The mass polarization in the lowest ⁴Pᵉ level of Si¹¹⁺, from bounds on energies

Si¹¹⁺ has three electrons around a clamped point nucleus of charge Z = 14. In the continuum, H = Σᵢ(pᵢ²/2 − 14/rᵢ) + Σᵢ<ⱼ 1/rᵢⱼ hartree. The sector ⁴Pᵉ has spin 3/2, L = 1 and even parity, with multiplets at E₁ ≤ E₂ ≤ …. Enclose the mean of A = Σᵢ<ⱼ pᵢ·pⱼ in the exact state at E₁.

Bounds, including those on the percentage change in the shift, are rounded outwards (lower ones down, upper ones up). Widths and that change come from the printed bounds.

Let E(s) be the lowest ⁴Pᵉ level of H + sA. Using the exact state as a trial function for it gives E(s) ≤ E₁ + s⟨A⟩. So an upper bound on E₁ and a lower bound on E(s) confine ⟨A⟩, from below if s > 0 and from above if s < 0. With 300 Gaussians exp(−Σ aᵢⱼ rᵢ·rⱼ) times one component of u × v, with u and v linear in the rᵢ, projected on ⁴Pᵉ, E₁ ≤ −138.699597. That state has ⟨A⟩ = −24.83, which isn't a bound. A separate calculation gives E₁ ≥ −138.700 and E₂ ≥ −127.656.

With T the kinetic energy, (Σpᵢ)² ≥ 0 gives A ≥ −T, and Σ(pᵢ − pⱼ)² ≥ 0 gives A ≤ 2T. The virial theorem has ⟨T⟩ = −E₁, so for free −138.700 ≤ ⟨A⟩ ≤ 277.400.

Temple's inequality for H + sA needs a lower bound ρ on its second level. The kinetic energy T + sA is at least (1 − s)T for s > 0, and (1 − 2|s|)T for s < 0. By dilation, −127.656 divided by the same factor will do. It sinks to −138.699597 at s = 0.080 and s = −0.040, which limits the steps. We reoptimize the Gaussians for each s, and use the form of the inequality that weights the residual by inverse kinetic energy, in ball arithmetic. The sixth column is the width of E(s)'s enclosure divided by the size of s.
s | ρ | E(s) ≤ | E(s) ≥ | ⟨A⟩ | width per step | seconds
−0.02 | −132.975 | −138.224331 | −138.224701 | ≤ −23.74 | 0.019 | 19
−0.005 | −128.946 | −138.576798 | −138.577000 | ≤ −24.519 | 0.040 | 18
−0.002 | −128.169 | −138.650157 | −138.650345 | ≤ −24.626 | 0.094 | 18
−0.0005 | −127.784 | −138.687197 | −138.687376 | ≤ −24.442 | 0.36 | 19
0.0005 | −127.720 | −138.712024 | −138.712190 | ≥ −25.186 | 0.33 | 19
0.002 | −127.912 | −138.749465 | −138.749630 | ≥ −25.017 | 0.083 | 18
0.005 | −128.298 | −138.825071 | −138.825248 | ≥ −25.131 | 0.035 | 19
0.02 | −130.262 | −139.217679 | −139.217914 | ≥ −25.92 | 0.012 | 17

The best steps are 0.002 and −0.002, so −25.017 ≤ ⟨A⟩ ≤ −24.626, a width of 0.28% of the kinetic energy. At s = 0 the same inequality gives E₁ ≥ −138.699772, a width of only 1.8×10⁻⁴. The upper bounds at s = 0 and ±0.02 bend as −54s², so a step costs about 54|s| + 1.8×10⁻⁴/|s|. That is least at |s| = 0.0018, where the two sides add up to 0.39, against the actual 0.39.

To first order a nucleus of mass M shifts the level by ⟨(Σpᵢ)²⟩/2M = (−E₁ + ⟨A⟩)/M. With −138.699772 ≤ E₁ ≤ −138.699597, the numerator lies in [113.68, 114.08]. In this level, 1s2p² at large Z, the momenta are proved to be opposed on average, which takes 17.75 to 18.04% from the shift that reduced masses alone would give.